Testing whether energies add for a quartic potential on the line

A particle on the line has H = −d²/dx² + V with V = 2x⁴ − |x|³ + 2x² (ħ²/2m = 1). E₀ is its lowest energy. The ground state has no node, so work among even states. By symmetry all formulas are written for x > 0. Let e₁ and e₂ be the corresponding energies with V replaced by V₁ = 2x² and by V₂ = 2x⁴ − x³. Prove or refute the claim E₀ ≥ e₁ + e₂.

Bounds are rounded outwards (lower ones down, upper ones up). Percentages and bounds on e₁ + e₂ come from the rounded numbers as printed.

Adding the two Hamiltonians counts the kinetic energy twice, so the claim is not automatic. For real W(x), integrating ‖ψ′ + Wψ‖² by parts gives H = A†A + U, with A = d/dx + W and U = V + W′ − W² (W(0) = 0 leaves no boundary term). As A†A ≥ 0, H ≥ inf U, and a number lies under U if the difference can be written with no negative term.

For V₁. With W = ax, U = (2 − a²)x² + a, and inf U is largest near a = 1.41. For W = 7x/5,
  W′ = 7/5 and W² = 49x²/25
  U = x²/25 + 7/5
  U − 7/5 = x²/25 ≥ 0
so e₁ ≥ 7/5 = 1.4.

For V₂. With W = bx² + ax, U = (2 − b²)x⁴ − (2ab + 1)x³ − a²x² + 2bx + a, and inf U is largest near a = 0.904 and b = 0.473. For W = 2x²/3 + 5x/6,
  W′ = 4x/3 + 5/6 and W² = 4x⁴/9 + 10x³/9 + 25x²/36
  U = 14x⁴/9 − 19x³/9 − 25x²/36 + 4x/3 + 5/6
  U − 5/6 = 14x⁴/9 − 19x³/9 − 25x²/36 + 4x/3 = (14/9)x²(x − 1)² + x(x − 9/8)² + 13x/192 ≥ 0
so e₂ ≥ 5/6 > 0.83.

For V. The state ψ = e^(−a²x²/2) has ⟨xⁿ⁺²⟩/⟨xⁿ⟩ = (n + 1)/(2a²) and ⟨x⟩ = 1/(√π·a), and kinetic energy a²/2. So ⟨H⟩ = a²/2 + 3/(2a⁴) − 1/(√π·a³) + 1/a², which has a minimum near a = 1.40, and a = 4/3 gives E₀ ≤ 8/9 + 243/512 − 27/(64√π) + 9/16 < 1.69.

So E₀ ≤ 1.69 < 2.23 ≤ e₁ + e₂, and the claim is false. Numerically (uncertified) e₁ ≈ 1.414, e₂ ≈ 1.071 and E₀ ≈ 1.663, so the sum is off by 49% of the zero-point energy.